Exactly solvable pieces for the mixed-spin (3/2, 1/2) Heisenberg model on the J₁–J₂ Lieb lattice, J = (−1, 1/3)

Spins 3/2 (A sites) and 1/2 (B sites) sit on the infinite J₁–J₂ Lieb lattice. Its 2D cell has three sites (A1, A2, B), and B(0,1) is B shifted by (0,1) cells. Each cell's eight bonds form two symmetry classes:
class 1, J₁ = −1: A1–B, A1–B(0,1), A2–B, A2–B(1,0) (first neighbours, making a connected net)
class 2, J₂ = 1/3: A1–A2, A1–A2(−1,0), A1–A2(0,1), A1–A2(−1,1) (second neighbours, making a connected net)
H = Σ J Sᵢ·Sⱼ counts each bond once, with ħ = 1. Bound the ground-state energy per site, e.

Decimal bounds are rounded outwards (lower ones down, upper ones up). Gaps and percentages come from the printed numbers.

Let cₖ be the mean of ⟨S·S⟩ over class k. The classes have 4/3 and 4/3 bonds per site, so e = −(4/3)c₁ + (4/9)c₂. An operator inequality on a small piece, averaged over its symmetry copies, constrains c₁ and c₂ in any state. Minimizing e under such constraints gives a lower bound. A piece's sites are numbered as listed, and a sum of spins shares its letter with its quantum number.

Single bonds allow −5/4 ≤ c₁ ≤ 3/4 for spins 1/2 and 3/2 and −15/4 ≤ c₂ ≤ 9/4 for spins 3/2 and 3/2, so e ≥ −8/3, with the optimum c = (3/4, −15/4).

Stars.
(a) On the four-arm star {A1, A2, A2(−1,0), A2(0,1), A2(−1,1)}, K = S₂+S₃+S₄+S₅ and T = S₁+K give S₁·K = (1/2)T(T+1) − (1/2)K(K+1) − 15/8, with minimum −21/2 at (K, T) = (6, 9/2) (next −9 at (5, 7/2), then −15/2 at (4, 5/2)). Its four bonds of class 2 give 4c₂ ≥ −21/2, which the last optimum's −15 violates.
By c₁ ≤ 3/4 and (a), e = (4/3)(−c₁) + (1/9)(4c₂) ≥ −1 − 7/6 = −13/6, now at c = (3/4, −21/8).

Simplices gain nothing, as c = (3/4, −21/8) still satisfies the one inequality kept for these pieces: 2c₁ + c₂ ≥ −15/4, from equal weights on the triangle {B, A1, A2}.

Complete multipartite pieces.
(b) On the square {A1, A1(1,0), A2, A2(0,1)} (opposite corners first), K = S₁+S₂, L = S₃+S₄ and T = K+L give K·L = (1/2)T(T+1) − (1/2)L(L+1) − (1/2)K(K+1), with minimum −12 at (K, L, T) = (3, 3, 0) (next −11 at (3, 3, 1)). Its four bonds of class 2 give 4c₂ ≥ −12, which the last optimum's −21/2 satisfies.
They gain nothing, as c = (3/4, −21/8) still satisfies all 3 inequalities kept for these pieces. The others are 2c₁ + 4c₂ ≥ −27/2, from equal weights on the complete bipartite graph of 2 + 3 sites {A1, A1(0,1), B(0,1), A2(0,1), A2(−1,1)}; and 4c₁ + 4c₂ ≥ −12, from equal weights on the square pyramid {B, A1, A1(0,−1), A2, A2(−1,0)}.

Pieces with weighted inner bonds.
(c) On the square pyramid {B, A1, A1(0,−1), A2, A2(−1,0)}, K = S₂+S₃, L = S₄+S₅, M = K+L and T = S₁+M give −4S₁·M + K·L = −2T(T+1) + (5/2)M(M+1) − (1/2)L(L+1) − (1/2)K(K+1) + 3/2, with minimum −13 at (K, L, M, T) = (3, 3, 1, 3/2) and (3, 3, 2, 5/2) (next −12 at (3, 3, 0, 1/2) and (3, 3, 3, 7/2)). Its bonds 1–2, 1–3, 1–4, 1–5 (class 1) and 2–4, 2–5, 3–4, 3–5 (class 2), counted with their weights, give −16c₁ + 4c₂ ≥ −13, which the last optimum's −45/2 violates.
By (a) and (c), e = (1/36)(4c₂) + (1/12)(−16c₁ + 4c₂) ≥ −7/24 − 13/12 = −11/8, now at c = (5/32, −21/8).

Trial states give upper bounds.
Point the spins in a plane, with A1 at 0°, A2 at 150°, B at 75° in every cell. Then c₁ = (3/4)cos 75° and c₂ = (9/4)cos 150°, so e ≤ −1.1248.
Put A2 down and A1 and B up in every cell. Then 2 of 4 and 4 of 4 bonds are antiparallel, so c = (0, −9/4) and e ≤ −1.
On each antiparallel bond of class 2, with i up and j down, now apply exp(−2iθ SˣᵢSʸⱼ), and write s = sin θ, u = cos θ. These gates commute, and a partner of spin S shortens a site's mean spin by u^(2S). Summing 2S over a site's partners gives m = 12 (A1, A2) and 0 (B). With g = uᵐ⁻¹, a gated bond's ⟨S·S⟩ is multiplied by gᵢgⱼ + s(gᵢ + gⱼ), and any other's by u^(2S) for each partner that its ends don't share:
  c₁ = 0
  c₂ = −(9/4)u²² − (9/2)su¹¹
At s = 0.09, c ≈ (0, −2.4447) and e ≤ −1.0865.

Each row keeps the pieces above it, except in the last column. Gaps run from the exact fractions above to the −1.1248 of the coplanar state, relative to its magnitude.
pieces added | inequalities kept for these pieces (the strongest for each left side) | e ≥ | gap | e ≥ from these and single bonds
single bonds | 4 | −2.6667 | 137% | −2.6667
stars | 6 | −2.1667 | 93% | −2.1667
simplices | 1 | −2.1667 | 93% | −2.6667
complete multipartite pieces | 3 | −2.1667 | 93% | −2.3334
pieces with weighted inner bonds | 36 | −1.3750 | 22% | −1.3889
The last column also rests on:
  −8c₁ + 4c₂ ≥ −12, from weights 1 (2–4, 2–5, 3–4, 3–5) and −2 (1–2, 1–3, 1–4, 1–5) on the square pyramid {B, A1, A1(0,−1), A2, A2(−1,0)}
  for complete multipartite pieces, e = (4/3)(−c₁) + (1/9)(4c₂) ≥ −1 − 4/3 = −7/3
  for pieces with weighted inner bonds, e = (1/18)(−8c₁ + 4c₂) + (1/18)(−16c₁ + 4c₂) ≥ −2/3 − 13/18 = −25/18
Of the inequalities kept in all rows together, 39 aren't printed above, as no bound in the table needs them.

So −1.3750 ≤ e ≤ −1.1248. The coplanar state, with c ≈ (0.1941, −1.9486), leaves slack 2.7056 in (a) and 2.1000 in (c). Multiplied by 1/36 and 1/12, that is 30% and 70% of the gap of 0.2502. With e ≤ −1.1248, single bonds and the lettered inequalities force −0.032 ≤ c₁ ≤ 0.720; −2.625 ≤ c₂ ≤ −0.373.

Varying J₂ alone also uses:
  −12c₁ + c₂ ≥ −27/4, from weights 1 (2–3) and −6 (1–2, 1–3) on the triangle {B, A1, A2}
  −24c₁ + 4c₂ ≥ −15, from weights 1 (2–4, 2–5, 3–4, 3–5) and −6 (1–2, 1–3, 1–4, 1–5) on the square pyramid {B, A1, A1(0,−1), A2, A2(−1,0)}
  −32c₁ + 4c₂ ≥ −18, from weights 1 (2–4, 2–5, 3–4, 3–5) and −8 (1–2, 1–3, 1–4, 1–5) on the square pyramid {B, A1, A1(0,−1), A2, A2(−1,0)}
  −40c₁ + 4c₂ ≥ −22, from weights 1 (2–4, 2–5, 3–4, 3–5) and −10 (1–2, 1–3, 1–4, 1–5) on the square pyramid {B, A1, A1(0,−1), A2, A2(−1,0)}
The bound is then a broken line:
J₂ | optimal c | e ≥
0 to 1/12 | (3/4, 9/4) | −1 + 3J₂
1/12 to 1/10 | (5/8, 3/4) | −5/6 + J₂
1/10 to 1/8 | (1/2, −1/2) | −2/3 − (2/3)J₂
1/8 to 1/6 | (3/8, −3/2) | −1/2 − 2J₂
1/6 to 1/4 | (1/4, −9/4) | −1/3 − 3J₂
1/4 to 2 | (5/32, −21/8) | −5/24 − (7/2)J₂
From J₂ = 0 to 1/12 the bound equals the energy of the fully polarized state, which is therefore a ground state there.